Bounds on the magnetization of the ionic Hubbard model on the sawtooth chain at n = 1

Spin-½ electrons move on an infinite one-dimensional lattice with sites A and B in each cell. Each cell's bonds, with the far end's cell offset in brackets, are of two types:
  α (base): A–A(1), with t = 1
  β (teeth): A–B, B–A(1), with t = 2
Coordination numbers are 4 for A, and 2 for B.

  H = −Σ_bonds t T_ij + Σ_sites [U d_i + ε n_i],

with T_ij = Σ_σ (c†_iσ c_jσ + h.c.), n_i = n_i↑ + n_i↓ and d_i = n_i↑ n_i↓. Here U = 4; ε = 1 on A; ε = −1 on B. There is n = 1 electron per site. Let m be twice the total Sᶻ per site, and e(m) the lowest energy per site at that m. How large can m be in a ground state, with and without a field term −b m?

Bounds are rounded outwards (lower ones down, upper ones up), and the lines' intercepts down. Percentages come from the printed numbers, and the percentage of saturation is rounded up.

Lower bounds come from Anderson's argument. In a symmetry-averaged state equivalent terms have equal means, so one cell of H − μ Σ n_i − 2bSᶻ has the same mean as any cluster operator h with the same total coefficient for each type of term. That mean is at least the lowest level of h over all particle numbers. The coefficients are optimized on the sites A0 B0 A1 B1, and then on A0 B0 A1 B1 A2 B2 A3, there with T_ij and S_i·S_j allowed on further pairs (S_i the spin at i), in 3 s a point. Sites are named by position, so B1 is site B of cell 1. Upper bounds are from matrix-product states of bond dimension up to 56. The gap between the two is given relative to the energy 1.9776 that the lowest trial state gains over uncorrelated sites, filled at random so as to minimize just the on-site terms. These have energy 0.

At m = 1/4, with sites numbered from 1 as listed, the coefficients on four sites, at μ = 3.09 and b = 1.37, round to
  h = −T_13 − 1.49 T_12 − 1.75 T_23 − 0.76 T_34 + 1.25 d_1 + 2.75 d_3 + 3.54 d_2 + 0.46 d_4 − 0.72 n_1 − 1.37 n_3 − 3.49 n_2 − 0.6 n_4 − 0.86 Sᶻ_1 − 1.88 Sᶻ_3 − 1.76 Sᶻ_2 − 0.98 Sᶻ_4.
With 0, 1, 2, … electrons the lowest levels are about 0.00, −6.05, −9.29, −10.703, −10.715, −10.61, −10.27, −7.99, −4.36. The proved minimum gives e ≥ [−10.7154 + 3.09 × 2 + 1.37 × 0.5]/2 = −1.9252. A separate certificate, not shown, has less rounded coefficients, and its own minimum over all particle numbers gives −1.9243.

At m = 3/4, the coefficients on four sites, at μ = 1.45 and b = 2.77, round to
  h = −T_13 − 1.86 T_12 − 1.9 T_23 − 0.24 T_34 + 1.59 d_1 + 2.41 d_3 + 3.76 d_2 + 0.24 d_4 − 0.07 n_1 − 0.38 n_3 − 2.12 n_2 − 0.33 n_4 − 2.69 Sᶻ_1 − 2.85 Sᶻ_3 − 5.24 Sᶻ_2 − 0.3 Sᶻ_4.
The levels are about 0.00, −6.54, −7.87, −8.438, −8.441, −8.439, −8.05, −3.89, 2.20. The proved minimum gives e ≥ [−8.4413 + 1.45 × 2 + 2.77 × 1.5]/2 ≥ −0.6932. A separate certificate with less rounded coefficients gives −0.6922.

The table's other lower bounds, including all those on 7 sites, come from separate certificates that are not shown. Unless stated otherwise, what follows uses the better lower bound in each row. Full polarization is m = 1. Each certificate holds at every m, as a line of slope b below e(m).
m | lower bound, 4 sites | lower bound, 7 sites | upper bound | gap | the better bound's line
0 | −2.0555 | −1.9864 | −1.9776 | 0.44% | −1.9864
1/4 | −1.9243 | −1.7089 | −1.6347 | 3.8% | −2.1424 + 1.734m
1/3 | −1.7914 | −1.5617 | −1.4986 | 3.2% | −2.1617 + 1.8m
1/2 | −1.3842 | −1.2292 | −1.1854 | 2.2% | −2.3332 + 2.208m
2/3 | −0.9229 | −0.8425 | −0.8167 | 1.3% | −2.4352 + 2.389m
3/4 | −0.6922 | −0.6370 | −0.6177 | 0.98% | −2.5473 + 2.547m
The fully polarized state is a single product state, with e(1) = 0 exactly.

Without a field, no line may lie above a trial energy at the ground state's m. Here the state with m = 0 reaches −1.9776, so m ≤ (−1.9776 + 2.1424)/1.734 ≤ 0.10. That is 10% of saturation at most. By convexity and spin reversal e(0) is the minimum, so full polarization costs at least 0.0000 + 1.9776 = 1.9776 and at most 0.0000 + 1.9864 = 1.9864 per site. To beat the state with m = 3/4, saturation needs b ≥ (0.0000 + 0.6177)/0.25 ≥ 2.470.

In a field, m minimizes e − bm. A line a + sm and a trial value Φ of e − bm then require a + (s − b)m ≤ Φ.
  At b = 0.5 the state with m = 0 reaches −1.9776, so m ≤ (−1.9776 + 2.1424)/(1.734 − 0.5) ≤ 0.14.
  At b = 1 the state with m = 0 reaches −1.9776, so m ≤ (−1.9776 + 2.1424)/(1.734 − 1) ≤ 0.23.
  At b = 1.5 the state with m = 1/4 reaches −2.0097, so m ≥ (−2.0097 + 1.9864)/(0 − 1.5) ≥ 0.01 and m ≤ (−2.0097 + 2.3332)/(2.208 − 1.5) ≤ 0.46.
  At b = 2 the state with m = 1/2 reaches −2.1854, so m ≥ (−2.1854 + 2.1424)/(1.734 − 2) ≥ 0.16 and m ≤ (−2.1854 + 2.4352)/(2.389 − 2) ≤ 0.65.

Convexity also brackets the field that holds a given m between chords:
  m = 1/4: b ≥ (−1.7089 + 1.9776)/0.25 ≥ 1.07 and b ≤ (−1.1854 + 1.7089)/0.25 ≤ 2.10
  m = 1/3: b ≥ (−1.5617 + 1.9776)/(1/3) ≥ 1.24 and b ≤ (−0.8167 + 1.5617)/(1/3) ≤ 2.24
  m = 1/2: b ≥ (−1.2292 + 1.6347)/0.25 ≥ 1.62 and b ≤ (−0.6177 + 1.2292)/0.25 ≤ 2.45
  m = 2/3: b ≥ (−0.8425 + 1.1854)/(1/6) ≥ 2.05 and b ≤ (0.0000 + 0.8425)/(1/3) ≤ 2.53
  m = 3/4: b ≥ (−0.6370 + 1.1854)/0.25 ≥ 2.19 and b ≤ (0.0000 + 0.6370)/0.25 ≤ 2.55